Delsarte–Yudin bounds for 97 particles on the sphere S² with the long-range repulsion −r^(3/2)

N = 97 classical particles lie on the unit sphere in ℝ³, and r is the chord between two. The energy E sums −r^(3/2) over all 4656 pairs, and E₀ is its minimum.

Bounds are rounded outwards (lower ones down, upper ones up). Gaps come from the printed bounds, and shares of the gap are rounded so that they add up.

With t = x·y = 1 − r²/2, a pair has f(t) = −(2 − 2t)^(3/4). The zonal polynomials of S² are P₁ = t, P₂ = (3t² − 1)/2, P₃ = (5t³ − 3t)/2, P₄ = (35t⁴ − 30t² + 3)/8, P₅ = (63t⁵ − 70t³ + 15t)/8, P₆ = (231t⁶ − 315t⁴ + 105t² − 5)/16, P₇ = (429t⁷ − 693t⁵ + 315t³ − 35t)/16, … By the addition theorem, each structure factor S_k = 1 + (2/97) Σ_pairs P_k(t) is a sum of squares. For h = Σ c_k P_k,
E = 4704.5 c₀ − 48.5 h(1) + Σ_pairs (f − h) + 48.5 Σ_(k≥1) c_k S_k,
so E₀ ≥ 4704.5 c₀ − 48.5 h(1) if h ≤ f and c₁, c₂, … ≥ 0.

Where should h touch f? The uniform moments are ⟨t^j⟩ = 0, 1/3, 0, 1/5, 0, 1/7, 0, 1/9, 0, … If S₁ to S_m vanished, a particle's 96 partners would have Σ t^j = 97⟨t^j⟩ − 1 = −1, 94/3, −1, 92/5, −1, 90/7, −1, 88/9, −1, … up to j = m. Rule m, the Gauss or Radau quadrature for these sums, puts w partners at each root t of a polynomial. As f's derivatives are nonnegative, its Hermite interpolant there is an h ≤ f. Each has c_k ≥ 0, and proves E₀ ≥ 48.5 Σ w f. The last column is the rule's own 1 + Σ w P_(m+1)(t), which no real configuration can make negative. The table skips some m, and its entries are calculated from the unrounded t and w.
m | polynomial | t (w) | f(t) | lower bound | S_(m+1)
1 | 96t + 1 | −0.010 (96) | −1.695 | −7892 | −47
2 | (t + 1)(285t − 91) | −1 (23.99), 0.319 (72.01) | −2.828, −1.260 | −7692.9 | −52
3 | 279t² + 6t − 91 | −0.582 (47.97), 0.560 (48.03) | −2.372, −0.9079 | −7634.3 | −36
4 | (t + 1)(455t² − 170t − 91) | −1 (10.66), −0.298 (49.16), 0.671 (36.19) | −2.828, −2.045, −0.7298 | −7618.2 | −38
7 | 2835t⁴ + 140t³ − 2370t² − 60t + 231 | −0.863 (16.65), −0.348 (31.22), 0.323 (31.24), 0.839 (16.88) | −2.682, −2.105, −1.255, −0.4273 | −7605.10 | −25
12 | degree 7 | −1 (1.94), −0.857 (11.37), −0.548 (18.1), −0.135 (21.26), 0.300 (20.23), 0.672 (15.28), 0.912 (7.82) | −2.828, −2.675, −2.334, −1.850, −1.287, −0.7292, −0.2711 | −7602.971 | −18
16 | degree 9 | −1 (1.13), −0.916 (6.74), …, 0.502 (13.83), 0.754 (10.42), 0.925 (6.06) | −2.828, −2.739, …, −0.9974, −0.5877, −0.2411 | −7602.8439 | −6.0
17 | degree 9 | −0.972 (3.43), −0.857 (7.7), …, 0.514 (13.25), 0.757 (10.16), 0.925 (6) | −2.799, −2.675, …, −0.9793, −0.5817, −0.2403 | −7602.8421 | 3.7
At m = 18, the rule has a root outside (−1, 1). Rule 17 has S₁₉ = 20, S₂₀ = −3.0, S₂₁ = −7.5, S₂₂ = 2.1, S₂₃ = −1.7.

For an explicit h of degree 7, round the nodes to −0.9, −0.9, −0.3, −0.3, 0.3, 0.3, 0.8, 0.8 (doubled where h is tangent). Calculated unrounded and shown to 5 decimals, f's divided differences are
order 0: −2.72168, −2.72168, −2.04753, −2.04753, −1.28705, −1.28705, −0.50297, −0.50297
order 1: 1.07435, 1.12359, 1.18127, 1.26746, 1.37898, 1.56816, 1.88615
order 2: 0.08207, 0.09612, 0.14366, 0.18587, 0.37835, 0.63599
order 3: 0.02342, 0.03961, 0.07035, 0.17498, 0.51528
order 4: 0.01349, 0.02562, 0.09511, 0.30937
order 5: 0.01011, 0.04088, 0.19478
order 6: 0.0181, 0.09053
order 7: 0.0426
h = −2.72168 + 1.07435(t + 0.9) + 0.08207(t + 0.9)² + 0.02342(t + 0.9)²(t + 0.3) + 0.01349(t + 0.9)²(t + 0.3)² + 0.01011(t + 0.9)²(t + 0.3)²(t − 0.3) + 0.0181(t + 0.9)²(t + 0.3)²(t − 0.3)² + 0.0426(t + 0.9)²(t + 0.3)²(t − 0.3)²(t − 0.8)
= −1.68194 + 1.26126t + 0.16134t² + 0.06785t³ + 0.01084t⁴ + 0.00818t⁵ + 0.06071t⁶ + 0.0426t⁷
= −1.61732 + 1.31967 P₁ + 0.14266 P₂ + 0.04885 P₃ + 0.0214 P₄ + 0.00978 P₅ + 0.0042 P₆ + 0.00159 P₇.
Here f − h = (t + 0.9)²(t + 0.3)²(t − 0.3)²(t − 0.8)² f⁽⁸⁾(ξ)/40320 ≥ 0, h(1) = −0.06917 and E₀ ≥ −7605.4.

Rule 17 violates S₂₀ ≥ 0. Linear programs go further, with h ≤ f proved in interval arithmetic.
degree | k > 17 held at S_k ≈ 0 | nearest shells t (w) with w ≥ 0.01, uncertified | lower bound | next S_k ≤ −0.002 (k ≤ 44) | seconds
20 | 20 | 0.514 (13.23), 0.757 (10.15), 0.925 (6) | −7602.8420 | S₂₁ = −10 | 0.1
21 | 20, 21 | 0.517 (13.02), 0.758 (10.09), 0.925 (5.99) | −7602.8418 | S₂₂ = −8.5 | 0.1
22 | 20, 21, 22 | 0.522 (12.68), 0.759 (10.02), 0.925 (5.98) | −7602.8415 | S₂₃ = −12 | 0.1
23 | 20, 21, 22, 23 | 0.532 (11.65), 0.76 (9.88), 0.926 (5.97) | −7602.84110 | S₂₄ = −11 | 0.1
44 | 20, 21, 22, 23, 24, 25, 26, 27, 28, 29, 30, 33, 34, 35, 39, 40, 41, 42, 44 | 0.715 (5.46), 0.784 (5.54), 0.926 (5.85) | −7602.83920 | – | 0.2

The best of 321 numerical descents has, numerically, the point group C2, 49 kinds of site and the Delaunay coordinations 5 (×12), 6 (×85), with t from −1 to 0.937. Its verified energy gives −7602.83920 ≤ E₀ ≤ −7602.83120. Random positions average −7525.23, so the correlation energy (the amount that the upper bound saves) is 77.60. Relative to the correlation energy, the gap is 373% at degree 1, 116% at 2, 41% at 3, 20% at 4, 2.9% at 7, 0.18% at 12, 0.016% at 16, 0.014% at 17, 0.014% at 20, 0.014% at 21, 0.013% at 22, 0.013% at 23 and 0.010% at 44.

Of the remaining gap of 0.00800, Σ (f − h) supplies 32.4% (all shares are uncertified, and from unrounded values). Here the trial's pairs are assigned to the relaxed optimum's nearest shell in t, for the first 7 of 19:
r | partners, relaxed | partners, trial | share of gap
0.384 | 5.85 | 5.92 | 29.4%
0.657 | 5.54 | 5.48 | 2.3%
0.755 | 5.46 | 5.75 | 0.4%
0.980 | 10.0 | 9.9 | 0.3%
1.100 | 4.89 | 5.36 | under 0.1%
1.262 | 9.64 | 6.43 | under 0.1%
1.312 | 3.49 | 6.64 | under 0.1%
The S_k supply 67.6%, with 26.6% from those that the next table leaves out. Forbidding P_k at degree 44 adds the last column to the relative gap. A 0 means zero within the solvers' tolerance.
k | c_k | relaxed S_k | trial S_k | share of gap | loss
1 | 1.32 | 0 | 0 | 0% | 4900%
2 | 0.146 | 0 | 1.7×10⁻⁸ | under 0.1% | 295%
13 | 0.000389 | 0 | 0.035 | 8.3% | 0.13%
14 | 0.000213 | 0 | 0.081 | 10.4% | 0.068%
15 | 0.000104 | 0 | 0.055 | 3.5% | 0.032%
16 | 4.16×10⁻⁵ | 0 | 0.25 | 6.4% | 0.0085%
17 | 1.09×10⁻⁵ | 0 | 1.5 | 10.2% | 0.0011%
18 | 0 | 12 | 9.8 | 0% | 0
19 | 0 | 4.0 | 1.9 | 0% | 0
20 | 4.76×10⁻⁶ | 0 | 0.75 | 2.2% | 0.0013%

No slack term can exceed the gap, so a ground state has every r ≥ 0.14 (by interval bounds on the last f − h; the trial's least is 0.355) and S₁ ≤ 0.00800/(48.5c₁) ≤ 0.00013, or |Σx| ≤ 0.12.